The best order of 5 unequal ions in a linear harmonic trap

5 classical particles move on the x axis: 3 of kind A (charge q = 1, trap energy 0.5x² + 0.1x), 1 of kind B (charge q = 1, trap energy 0.5x²) and 1 of kind C (charge q = 4, trap energy 2x²). A pair at distance r adds qq′/r. Find the order in the ground state, and enclose its energy E₀.

Bounds, including the cost of other orders, are rounded outwards (lower ones down, upper ones up), and the closest rival's energy down and its slack up. Percentages come from the printed bounds.

In a fixed order each pair energy is convex in x′ − x, so it lies above its tangent at trial positions, a constant force qq′/r². The particles then decouple. With G the net force on one from the others and the linear term, minimizing kx²/2 − Gx, where k = q, gives E ≥ E_trial − Σ (kx − G)²/(2k) for that whole order. Take AAACB at −2.35, −1.48, −0.71, 0.55, 2.05. For each later particle, a row gives the distance, the pair energy and the force on that particle.
A₁ | 0.87, 1.1494, 1.321 | 1.64, 0.6098, 0.372 | 2.9, 1.3793, 0.476 | 4.4, 0.2273, 0.052
A₂ | 0.77, 1.2987, 1.687 | 2.03, 1.9704, 0.971 | 3.53, 0.2833, 0.08
A₃ | 1.26, 3.1746, 2.52 | 2.76, 0.3623, 0.131
C₄ | 1.5, 2.6667, 1.778
particle | G | kx | slack
A₁ | −2.321 | −2.35 | 0.00042
A₂ | −1.517 | −1.48 | 0.00068
A₃ | −0.692 | −0.71 | 0.00016
C₄ | 2.189 | 2.2 | 1.5×10⁻⁵
B₅ | 2.041 | 2.05 | 4.1×10⁻⁵
The rows' pair energies sum to 3.3658 + 3.5524 + 3.5369 + 2.6667, and the trap adds 6.3608. The minimum for AAACB is therefore in [19.4812, 19.4826].

trial for AAACB | lower | upper | gap/E₀
equal spacing 1.1 from −2.6, matched to the equilibrium | 15.2 | 20.3 | 26%
equilibrium rounded to 0.1 | 19.30 | 19.51 | 1.1%
equilibrium rounded to 0.01 | 19.4812 | 19.4826 | 0.0072%
equilibrium rounded to 0.001 | 19.4823888 | 19.4823933 | 2.3×10⁻⁵%

The closest rival, AACAB, taken at −2.26, −1.36, −0.03, 1.27, 2.17, has the unbalanced forces −0.01, 0.008, −0.008, −0.013, 0.022, so it can't go below its energy less its slack, 19.4974 − 0.0005 = 19.4969. Certifying all 20 orders at their equilibria, in interval arithmetic, took 0.03 s. The table has the lowest 14 and the highest two.
rank | order | spacings | E, at least
1 | AAACB | 0.86, 0.77, 1.26, 1.50 | 19.4823928
2 | AACAB | 0.90, 1.33, 1.30, 0.90 | 19.4973
3 | AACBA | 0.90, 1.33, 1.31, 0.88 | 19.586
4 | AABCA | 0.86, 0.78, 1.24, 1.47 | 19.755
5 | ABACA | 0.87, 0.76, 1.25, 1.47 | 19.832
6 | ABCAA | 0.91, 1.31, 1.29, 0.89 | 19.848
7 | BAACA | 0.85, 0.77, 1.25, 1.47 | 19.918
8 | ACAAB | 1.51, 1.22, 0.76, 0.87 | 19.922
9 | BACAA | 0.88, 1.32, 1.29, 0.89 | 19.938
10 | ACABA | 1.51, 1.22, 0.77, 0.85 | 20.008
11 | ACBAA | 1.51, 1.23, 0.75, 0.85 | 20.084
12 | AAABC | 0.85, 0.74, 0.73, 1.23 | 20.120
13 | AABAC | 0.85, 0.74, 0.71, 1.23 | 20.192
14 | ABAAC | 0.85, 0.73, 0.72, 1.24 | 20.265
19 | CABAA | 1.20, 0.71, 0.72, 0.83 | 20.97
20 | CBAAA | 1.21, 0.70, 0.72, 0.83 | 21.04
The first equilibrium's energy is at most 19.4823929. So 19.4823928 ≤ E₀ ≤ 19.4823929, and the ground state is AAACB. Any other order costs at least 0.014 more, about 0.072% of E₀.